Stability against breakup of charges (−1, −1, −1, +2, +2) of masses (10, 5, 5, 2, 1)

Five point charges move in continuous three-dimensional space, with H = Σ pᵢ²/2mᵢ + Σᵢ<ⱼ qᵢqⱼ/rᵢⱼ and ħ = 1. Particles 1 to 5 have charges −1, −1, −1, +2, +2 and masses 10, 5, 5, 2, 1. E is the bottom of the spectrum, at zero total momentum, with identical particles symmetric in space. Labels such as 14 name groups of particles. Is there a bound state, and by how much?

All bounds are rounded outwards (lower ones down, upper ones up), with T and the required −V rounded up. Percentages come from the printed numbers and, except the first trial function's, are rounded down.

By the HVZ theorem the continuum starts at the lowest breakup into two fragments. A trial energy proves binding only against lower bounds on those. A fragment with no attraction counts as 0, and a pair with attraction −g/r and ν = 1/mᵢ + 1/mⱼ has −g²/(2ν). Triples are bounded below by a verified local energy (Barta) or by their pairs, and quadruples by a splitting into triples. Upper bounds come from Gaussians or from their own breakups. Rounded outwards:
14: g = 2, ν = 0.6, energy [−3.3334, −3.3333]
15: g = 2, ν = 1.1, energy [−1.8182, −1.8181]
24, 34: g = 2, ν = 0.7, energy [−2.8572, −2.8571]
25, 35: g = 2, ν = 1.2, energy [−1.6667, −1.6666]
124, 134: [−4.8340, −4.8240], at least 44% below its pair 14
125, 135: [−2.8231, −2.8179], at least 54% below its pair 15
145: [−3.3400, −3.3333], not shown to be below its pair 14
234: [−4.3760, −4.3664], at least 52% below its pair 24
235: [−2.6525, −2.6476], at least 58% below its pair 25
245, 345: [−2.8631, −2.8571], not shown to be below its pair 24
1234: [−5.3791, −4.9640]
1235: [−3.2730, −2.9286]
1245, 1345: [−6.0739, −5.0000]
2345: [−5.5351, −4.5238]

The breakups, up to symmetry, are:
fragments | their charges | energy
124 + 35 | 0, +1 | [−6.5007, −6.4906]
234 + 15 | 0, +1 | [−6.1942, −6.1845]
235 + 14 | 0, +1 | [−5.9859, −5.9809]
125 + 34 | 0, +1 | [−5.6803, −5.6750]
1245 + 3 | +2, −1 | [−6.0739, −5.0000]
1234 + 5 | −1, +2 | [−5.3791, −4.9640]
2345 + 1 | +2, −1 | [−5.5351, −4.5238]
145 + 23 | +3, −2 | [−3.3400, −3.3333]
1235 + 4 | −1, +2 | [−3.2730, −2.9286]
245 + 13 | +3, −2 | [−2.8631, −2.8571]
123 + 45 | −3, +4 | 0
The lowest is 124 + 35.

A first trial function is exp(−Σ aᵢⱼrᵢⱼ²), with a₁₄ = 0.021, a₁₅ = 0.93, a₂₄ = a₃₄ = 1.6, a₂₅ = a₃₅ = 0.0053 and the rest zero. Its kinetic energy is (3/2)Σaν ≈ (3/2)(0.021 × 0.6 + 0.93 × 1.1 + 2 × 1.6 × 0.7 + 2 × 0.0053 × 1.2) ≈ 4.93. Each ⟨1/r⟩ is √(8/(πΩ)), where Ω is the pair's resistance in a network of conductances aᵢⱼ: Ω₁₂ = Ω₁₃ = 32.22, Ω₁₄ = 31.80, Ω₁₅ = 1.067, Ω₂₃ = 1.246, Ω₂₄ = Ω₃₄ = 0.6233, Ω₂₅ = Ω₃₅ = 32.56, Ω₄₅ = 32.15. The potential energy is 2 × 0.2811 − 2 × 0.2830 − 2 × 1.545 + 1.430 − 4 × 2.021 − 4 × 0.2797 + 4 × 0.2814 ≈ −9.74. The total, about −4.81, is 26% short of −6.5007.

Sums of such Gaussians, symmetrized and with every aᵢⱼ locally optimized as a random search adds terms, under a growing cap on their widths, give in ball arithmetic the upper bounds U. Margins are relative, and rounded down.
Gaussians | U | margin below −6.5007 | below −6.4906 (no proof) | seconds
1 | −5.35 | −17.8% | −17.6% | 0.02
4 | −6.30 | −3.09% | −2.94% | 0.1
12 | −6.72 | 3.37% | 3.53% | 0.7
35 | −6.8678 | 5.64% | 5.81% | 1.8
100 | −6.9026 | 6.18% | 6.34% | 4.8
300 | −6.9091 | 6.28% | 6.44% | 26

U first passes −6.5007 with 12 Gaussians. The system is bound, by at least 0.408. A separate splitting of H into triples gives E ≥ −9.684, so the binding energy is at most 3.20.

In the last trial state (⟨1/r⟩ is rounded so as to raise the energy, and ⟨r⟩ is uncertified):
pairs | qᵢqⱼ | ⟨1/r⟩ | ⟨r⟩ | ⟨r⟩ of the pair alone
12, 13 | +1 | 1.6378 | 0.785 | –
14 | −2 | 2.8121 | 0.551 | 0.450
15 | −2 | 1.4285 | 1.01 | 0.825
23 | +1 | 1.4132 | 0.907 | –
24, 34 | −2 | 2.1366 | 0.723 | 0.525
25, 35 | −2 | 1.4782 | 0.981 | 0.900
45 | +4 | 1.1086 | 1.14 | –
Its potential energy is thus V ≤ −13.817, and its kinetic energy is found to be T ≤ 5.2394/m₁ + 3.2649/m₂ + 3.2649/m₃ + 6.5268/m₄ + 1.8159/m₅. For other masses the same state, best dilated, gives E ≤ −V²/(4T). That proves binding if it's below each breakup whose fragments don't have opposite charges, since a 1/r tail binds any that do. For a fragment of three or more, lighter particles keep the lower bound, and ones f times as heavy at worst multiply it by f. For example:
change | T | E ≤ | those breakups ≥ | verdict
m₁ × 0.8 | 7.0402 | −6.779 | −6.501 (124 + 35) | bound
m₁ × 1.25 | 6.8045 | −7.014 | −7.710 (124 + 35) | undecided
m₂ × 0.8 | 7.0725 | −6.748 | −6.501 (124 + 35) | bound
m₂ × 1.25 | 6.7787 | −7.040 | −7.710 (124 + 35) | undecided
m₄ × 0.8 | 7.7251 | −6.178 | −6.501 (124 + 35) | undecided
m₄ × 1.25 | 6.2566 | −7.628 | −7.710 (124 + 35) | undecided
m₅ × 0.8 | 7.3632 | −6.481 | −6.214 (124 + 35) | bound
m₅ × 1.25 | 6.5461 | −7.290 | −6.834 (124 + 35) | bound
m₂ and m₃ × 0.8 | 7.2357 | −6.596 | −6.434 (124 + 35) | bound
m₂ and m₃ × 1.25 | 6.6481 | −7.179 | −7.767 (124 + 35) | undecided
At the original masses it's enough that −V ≥ 13.404 > √(4 × 6.9092 × 6.5007). The repulsions add up to at most 9.124 and can only raise thresholds, so they could all be 4.5% stronger.